Density-matrix conditions for a seven-site cluster with 11 bonds in the Hubbard model

The seven sites have one orbital each, and the 11 bonds are 1–2–3–4–5–6, 1–4, 1–6, 2–5, 2–7, 3–6 and 3–7. The Hamiltonian is H = −t Σ hᵢⱼ + U Σ nᵢ↑nᵢ↓, where hᵢⱼ = Σσ (c†ᵢσ cⱼσ + h.c.) hops along a bond. Here t = 1 and U = 4, so energies are in units of t.

We bound E₀, the lowest energy of this finite lattice model with nine electrons and any spin, by minimizing ⟨H⟩ under conditions that every two-electron density matrix obeys. The dual solutions are verified in interval arithmetic.

Bounds are rounded outwards (lower ones down, upper ones up). Gaps, gains and their percentages come from the printed numbers.

The one-electron levels are −3.236, −1, 0 (three times), 1.236 and 3, so nine free electrons leave an open shell, with five in the three orbitals at 0. The best determinant found gives E₀ ≤ 2.530 and a Lanczos vector of spin 1/2 over 735 determinants gives E₀ ≤ 1.817, a correlation energy of 0.713.

Averaged over spin rotations and the eight permutations of the sites that preserve H, the one- and two-electron density matrices have 156 distinct entries, which fix ⟨H⟩ and are tied by ⟨Σnᵢ⟩ = 9 and ⟨c†c(Σnᵢ − 9)⟩ = 0. Condition D asks for ⟨A†A⟩ ≥ 0 for every combination A of products cc, which gives blocks of 28 singlet and 21 triplet pairs. Alone, it lets all 36 electron pairs take the ground state of two electrons with the one-body terms divided by 8. That energy is at least −0.6979 for a singlet and −0.5296 for a triplet, so E₀ ≥ 36×(−0.6979) = −25.1244. This puts 7.98 electrons in one orbital.

Q does the same for c†c†, and G for c†c less a constant, with 49 charge and 49 spin operators. T1 and T2 ask for ⟨A†A + AA†⟩ ≥ 0 with A made of ccc or of c†cc, in which three-electron terms cancel; T2 has 343 spin-½ and 147 spin-3/2 operators. Symmetry splits the blocks further.

conditions | largest block | seconds | E₀ ≥ | gap/correlation energy
DQ | 11 | 0.07 | 0.725 | 153%
DG | 15 | 0.1 | 0.423 | 196%
DQG | 15 | 0.1 | 1.403 | 58%
DQG + T1 | 30 | 0.3 | 1.488 | 46%
DQG + T2 terms within a bond | 24 | 0.2 | 1.404 | 58%
DQG + T2 terms on any two sites | 39 | 0.3 | 1.428 | 55%
DQG + T1 + T2 | 93 | 1.4 | 1.622 | 27%
DQG at Sᶻ = ½, without the spin average | 29 | 0.6 | 1.541 | 39%

The optima found violate the missing conditions by these lowest eigenvalues, for A with a unit vector of coefficients over distinct products of spin orbitals.

optimum | Q (singlet, triplet) | G (charge, spin) | T1 (spin ½, 3/2) | T2 (spin ½, 3/2)
D | −3.2, −3.2 | −5.0, −28 | −3.3, −3.3 | −28, −28
DQ | imposed | −0.15, −0.24 | −0.092, −0.045 | −0.27, −0.26
DG | −0.26, −0.046 | imposed | −0.24, −0.030 | −0.27, −0.11
DQG | imposed | imposed | −0.027, −0.019 | −0.053, −0.028
DQG + T1 | imposed | imposed | imposed | −0.030, −0.024

A most violated T2 operator at the DQG optimum has 1%, 66% and 33% of its weight on one, two and three sites. Of the 0.219 that T1 and T2 gain together, T1 alone brings 39% and T2 within bonds 0.5%. Taking one block out of DQG lowers its unrounded bound by 0.867 for Q's singlets, 0.305 for G's spin block, 0.094 for G's charge block, 0.033 for D's singlets and 0.028 for Q's triplets, and by under 0.001 for D's triplets. Some of the uncertified optimal moments compare with the symmetry-averaged trial state's as follows.

moment | DQ | DQG | all five | trial state
⟨n₁⟩ | 1.331 | 1.329 | 1.335 | 1.334
⟨n₂⟩ | 1.249 | 1.248 | 1.241 | 1.248
⟨n₇⟩ | 1.177 | 1.191 | 1.180 | 1.168
⟨n₁↑n₁↓⟩ | 0.336 | 0.346 | 0.360 | 0.370
⟨n₂↑n₂↓⟩ | 0.271 | 0.287 | 0.293 | 0.308
⟨n₇↑n₇↓⟩ | 0.215 | 0.246 | 0.245 | 0.246
⟨h₁₂⟩ | 0.868 | 0.802 | 0.822 | 0.858
⟨h₁₄⟩ | 0.573 | 0.581 | 0.568 | 0.552
⟨h₂₃⟩ | −0.255 | −0.090 | −0.102 | −0.188
⟨h₂₇⟩ | 1.083 | 0.980 | 0.999 | 1.050
⟨S₁·S₂⟩ | −0.221 | −0.146 | −0.140 | −0.142
⟨S₁·S₄⟩ | −0.071 | −0.094 | −0.055 | −0.046
⟨S₂·S₃⟩ | −0.041 | −0.009 | −0.013 | −0.014
⟨S₂·S₇⟩ | −0.330 | −0.195 | −0.200 | −0.211
natural occupation 4 | 1.524 | 1.500 | 1.510 | 1.480
natural occupation 5 | 1.524 | 1.500 | 1.510 | 1.480
natural occupation 6 | 0.149 | 0.298 | 0.270 | 0.212

As U varies, the first three rungs give these lower bounds.

U | best determinant | trial spin | E₀ ≤ | DQ | DG | DQG | last gap/correlation energy
−4 | −20.814 | 1/2 | −21.625 | −49.699 | −22.862 | −22.749 | 139%
1 | −5.623 | 1/2 | −5.689 | −5.892 | −5.892 | −5.737 | 73%
2 | −2.813 | 1/2 | −3.063 | −3.585 | −3.568 | −3.212 | 60%
4 | 2.530 | 1/2 | 1.817 | 0.725 | 0.423 | 1.403 | 58%
8 | 11.233 | 1/2 | 10.713 | 8.955 | 7.070 | 9.850 | 166%
16 | 27.605 | 1/2 | 27.069 | 25.094 | 18.638 | 26.104 | 180%